Moment bounds for a ligand-bridged pair of spin-1 ions, with an extra electron

The cluster has five orbitals and seven electrons, with model parameters in eV:
- ions A and B: orbitals d₁ and d₂ at ε = −1; U = 3, J = 0.5
- ligand L: orbital p at ε = 0; no interaction
Each atom has Σ εᵢnᵢ + U Σ nᵢ↑nᵢ↓, plus Kanamori's (U − 5J/2)nᵢnⱼ − 2J Sᵢ·Sⱼ + J(c†ᵢ↑c†ᵢ↓cⱼ↓cⱼ↑ + h.c.) for each pair of its orbitals. The hopping −t Σσ (c†ᵢσ cⱼσ + h.c.) has t = 1.2 for A(d₁)–L(p) and B(d₁)–L(p).

E(S) is this finite model's lowest energy with total spin S, measured from 3 eV, the rounded minimum without hopping. Do high-degree operators on single atoms or bilinears between atoms give the better lower bound?

Bounds are rounded outwards (lower ones down, upper ones up). Gaps and percentages come from the printed numbers.

Writing n(s) for n electrons with spin s, the interacting atoms have these lowest energies at and near their fillings:
- A and B: 1(1/2) at −1; 2(0) at 0.5; 2(1) at −0.5; 3(1/2) at 3.5; 4(0) at 9

Without hopping, a lowest state has 2(1) on A, 2(0) on L and 3(1/2) on B, at −0.5 + 3.5. With it, numerical eigenvectors give E(1/2) ≤ −0.7296 and E(3/2) ≤ −0.6229. For certified lower bounds we minimize ⟨H⟩ over symmetric moments that make ⟨X†Y⟩ positive semidefinite for X and Y in one list for the whole cluster, in a state annihilated by Σnᵢ − 7, by the total Sᶻ − S and S⁺, and by operators that lead to an impossible sector. The list always has 1, c, c† and the bilinears within each atom.

One route adds the bilinears between atoms, which gives the D, Q and G conditions. The other makes each interacting atom's density matrix positive, and adds the spin-½ parts of its cubic operators c†cc and quintic ones c†c†ccc, with adjoints, in which just one orbital, a hopping one, appears an odd number of times. For example, with A's orbitals numbered in order, the commutator of c₁↑ with that atom's energy is −c₁↑ + 3n₁↓c₁↑ + 1.5n₂↑c₁↑ + 2n₂↓c₁↑ − 0.5S⁻₂c₁↓ + 0.5c†₁↓c₂↓c₂↑. Spin dressing adds Sᶻc↑ + S⁻c↓, with an ion's spin and another atom's hopping electron.

constraints | moments for each S | seconds | E(1/2) ≥ | E(3/2) ≥ | gap/|E(1/2)|
atomic density matrices | 52, 52 | 0.08 | −1.246 | −0.6230 | 71%
those + cubic | 88, 88 | 0.2 | −0.864 | −0.6230 | 18%
those + cubic + quintic | 156, 156 | 0.2 | −0.8187 | −0.6230 | 12%
DQG | 91, 91 | 0.1 | −0.910 | −0.6230 | 25%
DQG + atomic density matrices | 96, 96 | 0.3 | −0.8287 | −0.6230 | 14%
both routes | 184, 184 | 0.4 | −0.7887 | −0.6230 | 8.1%
both + spin dressing | 229, 229 | 0.6 | −0.7475 | −0.6230 | 2.5%

For the doublet, which hopping takes down to −0.730 eV, DQG leaves 2.0 times the gap that the atomic route does. The trial states put the quartet 106.7 meV above the doublet, and the table proves at least 106.6 meV. These are some uncertified optimal moments for S = 1/2, each rounded on its own, where a hop is Σσ (c†c + h.c.).

mean of | first row | with cubic | DQG | last row | trial state, symmetrized
electrons in A(d₁) | 1.069 | 1.073 | 1.216 | 1.109 | 1.088
electrons in A(d₂) | 1.550 | 1.532 | 1.345 | 1.477 | 1.497
electrons in L(p) | 1.762 | 1.789 | 1.877 | 1.828 | 1.830
spin squared on A | 1.227 | 1.152 | 1.228 | 1.202 | 1.200
hop A(d₁)–L(p) | 0.915 | 0.760 | 0.510 | 0.667 | 0.665
spin product of A and B | −0.771 | −0.734 | −0.825 | −0.787 | −0.788

Scaling every hopping changes the comparison as follows, leaving out S = 3/2 (within 1 meV throughout).

S | factor | E(S) ≤ | with cubic | gap | DQG | gap
1/2 | 0.25 | −0.0394 | −0.0542 | 38% | −0.404 | 925%
1/2 | 0.5 | −0.1638 | −0.2133 | 30% | −0.494 | 202%
1/2 | 2 | −3.0036 | −3.202 | 6.6% | −3.0318 | 0.94%
1/2 | 4 | −9.0758 | −9.295 | 2.4% | −9.0800 | 0.046%